The Neumann gap of a polyomino of 21 squares

· · A B · C ·
· · D E F G ·
· · · H I J K
· L M N O P Q
R S T U · · ·

With ∂ψ/∂n = 0 on the boundary of these 21 unit squares, the continuum −∇² has λ₁ = 0. Bound λ₂. Does the Payne–Weinberger bound for convex regions survive?

Bounds are rounded outwards (lower ones down, upper ones up). Widths come from the printed bounds.

Let m be the mean of ψ on a square. Over adjacent pairs, Σ(m − m′)² ≤ ∫|∇ψ|², and the variance within the squares is at most ∫|∇ψ|²/π². Adding the variances between and within them gives 1/λ₂ ≤ 1/a + 1/π², where a is the gap of the squares' graph Laplacian.

Dropping AD, FI, GJ, NO, OP, PQ, ST and TU leaves a tree. Join every pair of squares by its path. By Cauchy–Schwarz, 21/a is at most the largest total length of the paths through one link.

link | smaller side | sizes | each side's summed distances to it | total length
HN | LMNRSTU | 7, 14 | 13, 32 | 7×14 + 14×13 + 7×32 = 504
EH | ABCDEFG | 7, 14 | 10, 35 | 7×14 + 14×10 + 7×35 = 483
HI | IJKOPQ | 6, 15 | 9, 37 | 6×15 + 15×9 + 6×37 = 447
MN | LMRST | 5, 16 | 7, 47 | 5×16 + 16×7 + 5×47 = 427
IJ | JKPQ | 4, 17 | 4, 53 | 4×17 + 17×4 + 4×53 = 348
LM | LRS | 3, 18 | 3, 64 | 3×18 + 18×3 + 3×64 = 300
EF | CFG | 3, 18 | 3, 53 | 3×18 + 18×3 + 3×53 = 267
LS | RS | 2, 19 | 1, 82 | 2×19 + 19×1 + 2×82 = 221
FG | CG | 2, 19 | 1, 71 | 2×19 + 19×1 + 2×71 = 199
JK | KQ | 2, 19 | 1, 71 | 2×19 + 19×1 + 2×71 = 199
BE | AB | 2, 19 | 1, 56 | 2×19 + 19×1 + 2×56 = 169
RS | R | 1, 20 | 0, 101 | 20 + 101 = 121
CG | C | 1, 20 | 0, 90 | 20 + 90 = 110
KQ | Q | 1, 20 | 0, 90 | 20 + 90 = 110
AB | A | 1, 20 | 0, 75 | 20 + 75 = 95
JP | P | 1, 20 | 0, 73 | 20 + 73 = 93
MT | T | 1, 20 | 0, 69 | 20 + 69 = 89
IO | O | 1, 20 | 0, 60 | 20 + 60 = 80
DE | D | 1, 20 | 0, 58 | 20 + 58 = 78
NU | U | 1, 20 | 0, 58 | 20 + 58 = 78

So a ≥ 1/24 and λ₂ ≥ 0.0414. The full Laplacian has the diagonal (2, 2, 1, 2, 4, 3, 3, 3, 4, 4, 2, 2, 3, 4, 3, 3, 2, 1, 3, 3, 2). With 0.142 taken off it, the pivots are 1.86, 1.32, 0.858, 1.10, 1.30, 2.09, 1.21, 1.69, 1.84, 1.47, 1.18, 1.86, 2.32, 1.34, −3.07, 5.96, 1.57, 0.858, 1.02, 0.838, 0.019. Only O's is negative, so a > 0.142 and λ₂ ≥ 0.139. From above, try a bilinear ψ with these corner values:

  ·   · −11 −11 −10 −11 −11   ·
  ·   · −10 −10  −9  −9 −10   ·
  ·   · −10  −7  −6  −8  −9  −9
  ·  19  17   6  −1  −5  −8  −9
 24  21  17  11   5  −4  −8  −9
 24  22  18  13  11   ·   ·   ·

Summed from A to U, ∫|∇ψ|² = (6 + 12 + 16 + 36 + 60 + 34 + 12 + 604 + 154 + 52 + 4 + 64 + 496 + 436 + 352 + 76 + 6 + 40 + 102 + 196 + 208)/6 = 1483/3, ∫ψ² = (3972 + 3606 + 3790 + 3096 + 2334 + 2320 + 2922 + 430 + 976 + 2050 + 2758 + 12352 + 6094 + 1210 + 226 + 1444 + 2604 + 18652 + 13740 + 7930 + 3700)/36 = 48103/18 and ∫ψ = −3/4. Without its mean, ψ gives λ₂ ≤ 0.185. On triangles of diameter h, Crouzeix–Raviart elements with Liu's correction, and conforming linear ones, give these lower and upper bounds:

h | edges | lower | upper | width/upper | time
1 | 140 | 0.151 | 0.187 | 19% | 10 ms
1/2 | 532 | 0.161 | 0.176 | 8.5% | 20 ms
1/4 | 2072 | 0.1656 | 0.1710 | 3.2% | 40 ms
1/8 | 8176 | 0.1672 | 0.1693 | 1.2% | 0.4 s (also bounding λ₃ to λ₆)

The farthest corners are 6 apart across and 5 in height. For a convex region, Payne and Weinberger would give λ₂ ≥ π²/61 ≥ 0.161. Here it happens to hold, since λ₂ ≥ 0.1672.